A spin-1 Coulomb problem with Rashba coupling, in a Zeeman field

In effective atomic units, H = ½p² + 0.2(S_xp_y − S_yp_x) − 0.2S_z − 1/r, with spin-1 matrices S. Enclose E, the lowest level with J_z = L_z + S_z = 1 and even parity in z, in the 3D continuum.

Bounds, including intermediate ones, are rounded outwards (lower ones down, upper ones up), and each ε up to which W ≥ 0 is proved is rounded down. Gaps and percentages come from the printed numbers.

Without the attraction, H₀ has the lowest band ½p² − √((0.2p_y)² + (0.2p_x)² + 0.2²). At its minimum the spin lies along the field, and the energy is E₀ = −0.2.

Absorbing the coupling into a matrix gauge field costs at most (0.04 + 0.04)/2, so the diamagnetic inequality gives E ≥ −0.5 − 0.04 − 0.2 = −0.74. Giving 0.43p² to the attraction puts its lowest level in this sector, n = 1, at −0.5/0.86. Then the band of H₀ − 0.43p² starts at −0.2²/0.28 − 0.14·0.2²/0.08 = −149/700. Together, E ≥ −0.7943. From above, the trial function e^(−λr) with nℓ, m, spin = 1s, 0, +1 has ⟨H⟩ = 0.5λ² − λ − 0.2, and λ = 1 gives E ≤ −0.7.

To prove E ≥ ε, show that H − ε has no negative eigenvalue. For a share t of the kinetic energy, write H − ε = [t(p² + λ²)/2 − 1/r] + W. The bracket is diagonal in the Sturmians, which are Coulomb functions with the common exponent λ and ⟨1/r⟩ = 1. Its entries are tλn − 1, with n = radial nodes + ℓ + 1, so only the first few are negative. If W ≥ 0, then W ≥ WP(PWP)⁻¹PW for any projector P (Aronszajn), and with P on a few Sturmians that leaves a finite matrix. For one function φ, with w = ⟨s, Wφ⟩ on each Sturmian s, the determinant changes sign, so that one negative eigenvalue is lifted, if ⟨φ, Wφ⟩ + Σw²/(tλn − 1) < 0. Sturmians left out of a table have w = 0.

Take t = 0.844, λ = 1.1 and ε = −0.7182. Then the band of H₀ − 0.422p² starts at −0.2²/0.312 − 0.156·0.2²/0.08 ≥ −0.20621. That is at least ε + tλ²/2 = −0.20758, so W ≥ 0. For the single Sturmian φ with nℓ, m, spin = 1s, 0, +1,
  Wφ = [0.1716/r + 0.1132 + 0.2(S_xp_y − S_yp_x) − 0.2S_z]φ.
The table has each operator's element between s and φ at λ = 1. By scaling, w is their sum with the weights 0.1132/1.1 ≈ 0.10291, 0.2 and −0.2/1.1 ≈ −0.18182, plus 0.1716 for s = φ.
s (nℓ, m, spin) | overlap | S_xp_y − S_yp_x | S_z | w | tλn − 1 | w²/(tλn − 1)
1s, 0, +1 | 1 | 0 | 1 | 0.09269 | −0.0716 | −0.1200
2s, 0, +1 | −√2/2 | 0 | −√2/2 | 0.05580 | 0.8568 | 0.003634
2p, 1, 0 | 0 | −√2/2 | 0 | −0.1414 | 0.8568 | 0.02334
The last column and ⟨φ, Wφ⟩ = 0.09269 add up to −3.4e-4 < 0. That lifts the bracket's only negative entry, so E ≥ −0.7182.

A mixture φ = Σ c·s does better, at t = 0.84, λ = 1.1 and ε = −0.715. Then the band of H₀ − 0.42p² starts at −0.2²/0.32 − 0.16·0.2²/0.08 = −0.205. That covers ε + tλ²/2 = −0.2068. With ⟨X⟩ for ⟨s, Xφ⟩ at λ = 1.1,
  w = ⟨s, Wφ⟩ = 0.176·n·c + 0.11⟨1⟩ + 0.2⟨S_xp_y − S_yp_x⟩ − 0.2⟨S_z⟩.
s (nℓ, m, spin) | c | ⟨1⟩ | ⟨S_xp_y − S_yp_x⟩ | ⟨S_z⟩ | w | tλn − 1 | w²/(tλn − 1)
1s, 0, +1 | 20 | 18.825 | −1.4142 | 18.825 | 1.5429 | −0.076 | −31.323
2s, 0, +1 | −1 | −14.6747 | 0 | −14.6747 | 0.96872 | 0.848 | 1.1066
2p, 1, 0 | 2 | 3.6364 | −14.142 | 0 | −1.7244 | 0.848 | 3.5066
3s, 0, +1 | 0 | 1.11340 | 0.816497 | 1.11340 | 0.063093 | 1.772 | 0.00225
3d, 2, −1 | 0 | 0 | −2.8284 | 0 | −0.56568 | 1.772 | 0.181
3d, 0, +1 | 0 | 0 | −1.1547 | 0 | −0.23094 | 1.772 | 0.0301
Here Σ cw = 26.44 and the last column sums to −26.50. Their total is negative, so E ≥ −0.715.

Now P takes all Sturmians with n ≤ N. The upper bound is Rayleigh–Ritz's in the same shells, with its own λ, and both are checked in interval arithmetic.
N | functions | λ | t | lower | upper | gap/binding | seconds, given λ
1 | 1 | 1.1 | 0.844 | −0.7180 | −0.700 | 0.035 | 0.01
2 | 3 | 1.1 | 0.84 | −0.71481 | −0.71433 | 9.3e-4 | 0.009
3 | 7 | 1.1 | 0.84 | −0.7146792 | −0.7146731 | 1.2e-5 | 0.009
5 | 19 | 1.1 | 0.84 | −0.71467783478 | −0.71467783432 | 8.9e-10 | 0.01
The binding energy obeys 0.51467783432 ≤ E₀ − E ≤ 0.51467783478, and relative gaps use its lower end. The earlier lower bounds fall short of the best upper one by 4.9% (diamagnetic inequality), 15% (shared kinetic energy), 0.68% (one-function projection) and 0.063% (mixture).

Perturbation theory from −1/2 adds −0.2 at first order, and −0.02 (ℓ = 1) at second order. Its total, −0.72000, is below the best lower bound by 1.0% of the binding energy.

At N = 3 and λ = 1.1, a small t leaves more Sturmians with tλn < 1, and a large t makes W ≥ 0 fail sooner:
t | 1/(tλ) | W ≥ 0 is proved up to ε = | lower
0.08 | 11.4 | −0.2484 | none found
0.2 | 4.55 | −0.3210 | none found
0.5 | 1.82 | −0.5025 | −0.714689
0.84 | 1.08 | −0.7132 | −0.7146792
0.92 | 0.988 | −0.8466 | −0.847

The best Ritz function's moments (uncertified), with the first trial's in brackets, are ⟨1/r⟩ ≈ 1.01 (1.00), ⟨r⟩ ≈ 1.48 (1.50), ⟨S_xp_y − S_yp_x⟩ ≈ −0.149 (0) and ⟨S_z⟩ ≈ 0.980 (1.00). The weights of ℓ = 0, 1 and 2 are 0.98026, 0.01941 and 3.3e-4.

Varying the Zeeman field:
Zeeman field | E₀ | binding at least | at most
0 | −0.02 | 0.50036 | 0.50039
0.1 | −0.1 | 0.51700 | 0.51702
0.2 | −0.2 | 0.51467 | 0.51468
0.4 | −0.4 | 0.51159 | 0.51161
0.8 | −0.8 | 0.50826 | 0.50829
So the binding energy isn't monotonic in it.

The sector's lowest level of H + gS_z is concave in g, and its slope is the mean ⟨S_z⟩. So the chords between lower bounds at ±g and E ≤ −0.71467783432 enclose that mean.
g | lower at g | lower at −g | mean ≥ | ≤
0.06 | −0.65598681018 | −0.77358261769 | 0.9781 | 0.9818
0.006 | −0.70879811025 | −0.72055967746 | 0.97995 | 0.98031
0.0006 | −0.71408976603 | −0.71526592472 | 0.980113 | 0.980151